Entropy of a five-state model with exclusions on the square lattice

Each site of the infinite square lattice is in one of the states a, b, c, d, e. Nearest neighbours must form one of the pairs aa, ab, bc, bd, be, in either order. All allowed configurations have weight 1. Bound κ = lim Z^(1/N), where Z sums these weights on a rectangle of N sites with free boundaries. The entropy per site is ln κ.

Bounds are rounded outwards (lower ones down, upper ones up), and the gaps between them come from the printed numbers.

Let λₙ and μₙ be the growth factors of Z per row on an open strip and on a cylinder, with rows of n sites. Building Z column by column instead uses a matrix S that is symmetric, because the weights are mirror symmetric. Rayleigh's principle for S, with half of a strip as trial vector, gives κ^(n−m) ≥ λₙ/λₘ for odd m < n, and tr Sⁿ gives κⁿ ≤ μₙ for even n (Calkin–Wilf).

Each growth factor is the top eigenvalue of a transfer matrix T. Rows equivalent under spatial symmetry, exchanging d with e or exchanging c with d form one class, as do those joined by a slash, which continue alike. Entry (i, j) sums the weights of all rows of class j that can follow one of class i. Rows that are forbidden, or that nothing can follow, are left out.

Strip of 1, on a, b, c: T = [1 1 0; 1 0 3; 0 1 0] has the characteristic factor x³ − x² − 4x + 3, so λ₁ ≈ 2.1987.
Strip of 2, on aa, ab, bc: T = [1 2 0; 1 1 3; 0 1 3] has the characteristic factor x³ − 5x² + 2x + 6, so λ₂ ≈ 4.1774. Closing it changes nothing, so μ₂ = λ₂.
Strip of 3, on aaa, aab, aba, abc, bab, bcb, cbc/cbd: T = [1 2 1 0 1 0 0; 1 1 1 3 0 0 0; 1 2 0 0 1 3 0; 0 1 0 0 1 3 0; 1 0 1 6 0 0 9; 0 0 1 6 0 0 9; 0 0 0 0 1 3 0] maps (16, 17, 30, 26, 51, 49, 24) to (131, 141, 248, 215, 418, 402, 198), so 131/16 ≤ λ₃ ≤ 141/17. Numerically, λ₃ ≈ 8.2323.
Cylinder of 3, on aaa, aab: T = [1 3; 1 2], so μ₃ = (3 + √13)/2 ≈ 3.3028.
Strip of 4, on aaaa, aaab, aaba, aabc, abab, abcb, baab, babc, bcbc/bcbd: T = [1 2 2 0 2 0 1 0 0; 1 1 2 3 1 0 0 3 0; 1 2 1 0 1 3 1 0 0; 0 1 0 0 1 3 1 0 0; 1 1 1 3 1 3 0 3 9; 0 0 1 3 1 3 0 3 9; 1 0 2 6 0 0 0 0 0; 0 1 0 0 1 3 0 3 9; 0 0 0 0 1 3 0 3 9] maps (9, 14, 13, 11, 41, 40, 6, 38, 37) to (151, 237, 217, 181, 677, 654, 101, 622, 608), so 654/40 ≤ λ₄ ≤ 237/14. Numerically, λ₄ ≈ 16.417.
Cylinder of 4, on aaaa, aaab, abab, abcb, bcbc/bcbd: T = [1 4 2 0 0; 1 3 1 3 0; 1 2 1 6 9; 0 1 1 6 9; 0 0 1 6 9] maps (11, 16, 51, 49, 48) to (177, 257, 820, 793, 777), so 257/16 ≤ μ₄ ≤ 777/48. Numerically, μ₄ ≈ 16.177.

Each eigenvalue lies between a Rayleigh quotient and the largest ratio (Tv)ᵢ/vᵢ of a positive vector (Collatz–Wielandt), and what follows uses those enclosures unrounded, or the exact values. The table takes the best m, and gives the least gap so far in ln κ over the entropy, Δ ≈ 0.695 per site. The time at n = 5 includes finding μ₅.
n | m | κ ≥ | κ ≤ | gap/Δ | time
2 | 1 | 1.8999 | 2.0439 | 11% | <0.01 s
3 | 1 | 1.9349 | – | 7.9% | <0.01 s
4 | 3 | 1.9942 | 2.0056 | 0.82% | 0.02 s
5 | 3 | 1.9979 | – | 0.55% | 0.07 s
6 | 5 | 2.00374 | 2.00463 | 0.064% | 0.4 s
7 | 5 | 2.00404 | – | 0.042% | 0.5 s
8 | 7 | 2.004520 | 2.004593 | 0.0052% | 13 s

Parity matters here: μ₃^(1/3) = 1.489 is below κ. The trial vector may also weight the states a, b, c, d, e along each side of the strip: (1, 30, 1, 1, 1) lifts √(λ₃/λ₁) from 1.9349 to 2.0006, and (1, 50, 2, 0, 1) lifts √(λ₅/λ₃) from 1.99793 to 2.00443.

Altogether 0.695404 ≤ ln κ ≤ 0.695442. With activities exp(∓0.02) for state a, μ₈ gives κ ≤ 1.999234 and κ ≤ 2.010080. By convexity, with κ ≥ 2.004520, its share ρ of the sites obeys 0.1320 ≤ ρ ≤ 0.1385.